A spin glass with local fields on the Shastry–Sutherland lattice, repeating every 16 sites

The infinite Shastry–Sutherland lattice has sites (1,−2), (−2,−1), (2,1), (−1,2), repeated with periods (6,0) and (0,6), with metric R² = x² + y². Spins σ = ±1 have H = −Σ J σσ′ − Σ η σ, with bonds on the pairs at R² = 8 and those at 10. The couplings have periods (12,0) and (0,12). A cell's sites are a (1,−2), b (7,−2), c (−2,−1), d (4,−1), e (2,1), f (8,1), g (−1,2), h (5,2), i (1,4), j (7,4), k (−2,5), l (4,5), m (2,7), n (8,7), o (−1,8), p (5,8). Two letters name a bond, which may cross into the next cell. Unless listed, J = 1 and η = 0.

Sample 1: J = −1 on am, cf, fh, jl; η = 1 on b, f; η = −2 on h; η = 2 on j.
Sample 2: J = −1 on fg, hj; η = 1 on c, d, e; η = −2 on f.
Sample 3: J = −1 on ac, cf, hl, il, jl; η = −1 on o; η = −2 on d.
Sample 4: J = −1 on dp, fj, ik, kn; η = −1 on b, c, i; η = 1 on h, k; η = −2 on f, p; η = 2 on d.

Bound each sample's ground-state energy per cell, E₀, over all configurations of the infinite lattice.

Per cell, E = −S + 2W, where S is the sum of the strengths |J| and |η|, and W is that sum over the broken (positive) terms. A loop with a negative product of J, or a path [a…b] with a negative product of J and its two end fields, must break one of these terms. If such loops and paths are weighted so that those through each term add to at most its strength, their total weight is at most W. Those tried here repeat no letter, paths have at most 6 terms, and loops must close in the infinite lattice.

Sample 1 has S = 46. Its shortest candidates have 3 terms ([hj], amo, bcf, cfg, fhj, hjl), and the best weights give W ≥ 3. Breaking am, cf, hj in every cell would pay for these, but gives bdhf no break. Allowing up to 4, 5 terms (14, 40 candidates) gives 5, 6.
The certificate puts weight 1 on amo, bcf, fhj, jlpn, [bdh], [fgeh]. So E₀ ≥ −46 + 2·6 = −34.
Setting σ = +1 on the whole cell breaks am, cf, fh, jl, h (a single letter is a field), so W = 6 and E₀ = −34. The shortest loops and paths proved 50% of W. A ground state can break terms with spare strength only at zero density, and here these are ac, ad, ae, bn, bp, cg, co, de, dp, ei, gi, gk, hl, ik, il, im, jk, kn, ko, lm, mp, no, j.

Sample 2 has S = 45. Its shortest candidates have 3 terms ([cf], cfg, fhj, hjl), and the best weights give W ≥ 2. Breaking cf, hj in every cell would pay for these, but gives bcgf no break. Allowing up to 4 terms (10 candidates) gives 4.
The certificate puts weight 1 on hjl, [cf], fgkj, [dbf]. So E₀ ≥ −45 + 2·4 = −37.
Setting σ = +1 on the whole cell breaks fg, hj, f, so W = 4 and E₀ = −37. The shortest loops and paths proved 50% of W.

Sample 3 has S = 43. Its shortest candidates have 3 terms (aco, bcf, cfg, ilm), and the best weights give W ≥ 3. Breaking ac, cf, il in every cell would pay for these, but gives jlpn no break. Allowing up to 4 terms (8 candidates) gives 4.
The certificate puts weight 1 on aco, bcf, ilm, jlpn. So E₀ ≥ −43 + 2·4 = −35.
Setting σ = +1 only on l breaks ac, cf, lm, lp, so W = 4 and E₀ = −35. The shortest loops and paths proved 75% of W.

Sample 4 has S = 51. Its shortest candidates have 3 terms ([bd], [fh], bdp, fhj, gik, jkn, kno), and the best weights give W ≥ 4. Breaking bd, fh, gi, kn in every cell would pay for these, but gives adpm no break. Allowing up to 4 terms (30 candidates) gives 8.
The certificate puts weight 1 on fhj, gik, jkn, [bd], adpm, [cok], [dei], [hlp]. So E₀ ≥ −51 + 2·8 = −35.
Setting σ = +1 only on k breaks dp, fj, gk, jk, ko, d, h, so W = 8 and E₀ = −35. The shortest loops and paths proved 50% of W. Strength is spare on ac, ae, ao, bc, bf, bn, bp, cf, cg, dh, eg, eh, fg, il, im, jl, lm, mo, no, np, f, p.

All this took 0.2 s, with the cell's loops and paths already listed.